Sturmian bounds for H₇⁶⁺ as a piece of the diamond lattice

Nuclei 1–7, each of charge 1, are fixed at (0,1,0), (1,0,1), (2,1,2), (3,2,1), (4,3,2), (4,5,0) and (5,4,1), in units of 1.2/√3. An electron in ℝ³, at distances r₁, …, r₇ from them, has H = −½Δ − 1/r₁ − … − 1/r₇ in atomic units. We enclose its ground energy E.

Bounds are rounded outwards (lower ones down, upper ones up), and the ratios Mv/v up for E's lower bound and down for its upper one. Gaps and percentages of −E come from the printed bounds.

The point group Cs makes the sites within {1,6}, {2,7} and {3,5} equivalent. The table gives the distances Rᵢⱼ, the potential of the other charges Zⱼ, and ⟨H⟩ (rounded up) in each nucleus's own 1s orbital. Distances, overlaps and matrices are shown rounded, but used unrounded.
site | to 1 | to 2 | to 3 | to 4 | to 5 | to 6 | to 7 | Σ Zⱼ/Rᵢⱼ | 1s energy
1 | 0 | 1.2 | 1.96 | 2.30 | 3.39 | 3.92 | 4.10 | 2.57 | −2.85
2 | 1.2 | 0 | 1.2 | 1.96 | 3.02 | 4.10 | 3.92 | 3.01 | −3.14
3 | 1.96 | 1.2 | 0 | 1.2 | 1.96 | 3.39 | 3.02 | 3.31 | −3.41
4 | 2.30 | 1.96 | 1.2 | 0 | 1.2 | 2.30 | 1.96 | 3.56 | −3.63
Site 4 gives E ≤ −3.63, and merging all 7 units of charge gives E ≥ −24.5.

In the inner product of −½Δ + k²/2, k/rᵢ = Σₙ Pᵢₙ/n, where Pᵢₙ projects on the n² Sturmians of shell n about site i (hydrogen orbitals, all with exponent k). So H ≥ −k²/2 exactly when K = Σ ZᵢPᵢₙ/n is at most k (Birman–Schwinger). Past shell N, replacing 1/n by 1/(N+1) raises K and gives a lower bound on E, while replacing it by 0 gives an upper bound. As Σₙ Pᵢₙ = 1, either leaves a finite matrix.

For N = 1, K ≤ 3.5 + ½Σ ZᵢPᵢ₁, and that sum's nonzero eigenvalues are those of Mᵢⱼ = S(Rᵢⱼ)Zⱼ, with the overlap S(R) = (1+kR)e^(−kR). For a positive v, the top one lies between the least and greatest (Mv)ᵢ/vᵢ (Collatz–Wielandt). At k = 4.1, S(1.2) = 0.043, S(1.96) = 0.0029, S(2.30) = 0.00084 and the rest are under 0.0005. Here are M, with its columns summed over equivalent sites, and a v:
M | 1,6 | 2,7 | 3,5 | 4 | v | Mv/v
1 | 1.000 | 0.043 | 0.003 | 0.001 | 1 | 1.047
2 | 0.043 | 1.000 | 0.043 | 0.003 | 1 | 1.090
3 | 0.003 | 0.043 | 1.003 | 0.043 | 1 | 1.093
4 | 0.002 | 0.006 | 0.086 | 1 | 1 | 1.094
So K ≤ 3.5 + 1.094/2 ≤ 4.1, and E ≥ −8.405.
For the upper bound, K ≥ Σ ZᵢPᵢ₁. At k = 1.85, S(1.2) = 0.350, S(1.96) = 0.123, S(2.30) = 0.075, S(3.02) = 0.025, S(3.39) = 0.014, S(3.92) = 0.0059 and S(4.10) = 0.0044. Here are M, with its columns summed over equivalent sites, and a v:
M | 1,6 | 2,7 | 3,5 | 4 | v | Mv/v
1 | 1.006 | 0.354 | 0.137 | 0.075 | 4 | 1.979
2 | 0.354 | 1.006 | 0.374 | 0.123 | 6 | 1.925
3 | 0.137 | 0.374 | 1.123 | 0.350 | 8 | 1.865
4 | 0.150 | 0.246 | 0.699 | 1 | 9 | 1.852
So K reaches 1.852 ≥ 1.85, and E ≤ −1.71125.

More shells, with k tuned, give these bounds in interval arithmetic. Only functions invariant under Cs are needed, as the ground state is positive.
N | functions | tail 7/(N+1) | lower | upper | gap/(−E) | time
1 | 4 | 7/2 | −8.19 | −1.74 | 159% | 40 ms
2 | 19 | 7/3 | −5.17 | −2.57 | 64% | 40 ms
3 | 52 | 7/4 | −4.41 | −3.20 | 30% | 40 ms
4 | 110 | 7/5 | −4.18 | −3.63 | 14% | 50 ms
6 | 329 | 1 | −4.084 | −3.989 | 2.3% | 0.1 s
8 | 732 | 7/9 | −4.070 | −4.041 | 0.72% | 0.6 s
11 | 1804 | 7/12 | −4.0643 | −4.0547 | 0.24% | 6.7 s
From N = 6 to 11 the gap falls like N^−3.8. The upper bound passes site 4's −3.63 by N = 6. An uncertified Ritz calculation in 337 Gaussians gives −4.0608.

A cut only misprices the weight beyond it. Here, uncertified, are the N = 11 trial state's weights ⟨Pᵢₙ⟩ in percent, the Gaussians' ⟨1/rᵢ⟩ = −∂E/∂Zᵢ, and the same derivative of the N = 2 lower bound.
site | n=1 | 2 | 3 | 4 | 5 | 6 | n>6 | ⟨1/rᵢ⟩ | at N=2
1 | 1.8 | 7.1 | 17.8 | 26.0 | 23.2 | 12.9 | 11.2 | 0.458 | 0.964
2 | 6.5 | 15.2 | 23.3 | 23.2 | 16.2 | 8.4 | 7.2 | 0.587 | 1.14
3 | 21.8 | 31.0 | 25.5 | 13.7 | 4.7 | 1.6 | 1.7 | 0.894 | 1.35
4 | 40.4 | 36.2 | 16.8 | 4.7 | 0.9 | 0.4 | 0.6 | 1.16 | 1.46
So ⟨−½Δ⟩ ≈ −4.061 + 2×0.458 + 2×0.587 + 2×0.894 + 1.16 ≈ 0.98. Cutting only some sites from 8 shells to 2 drops the lower bound from −4.070 to −4.475 for {1,6} (10% of −E), −4.351 for {2,7} (6.9%), −4.181 for {3,5} (2.7%) and −4.088 for {4} (0.44%).

Changing the charge of {4}, at N = 8:
charge | E
0.25 | [−3.345, −3.310]
0.5 | [−3.559, −3.528]
0.75 | [−3.798, −3.770]
1 | [−4.070, −4.041]
1.25 | [−4.382, −4.348]
1.5 | [−4.742, −4.696]
E is concave in it, with slope −⟨1/r₄⟩. So the chords from 1 to 0.75 and 1.25 prove 0.97 ≤ ⟨1/r₄⟩ ≤ 1.37.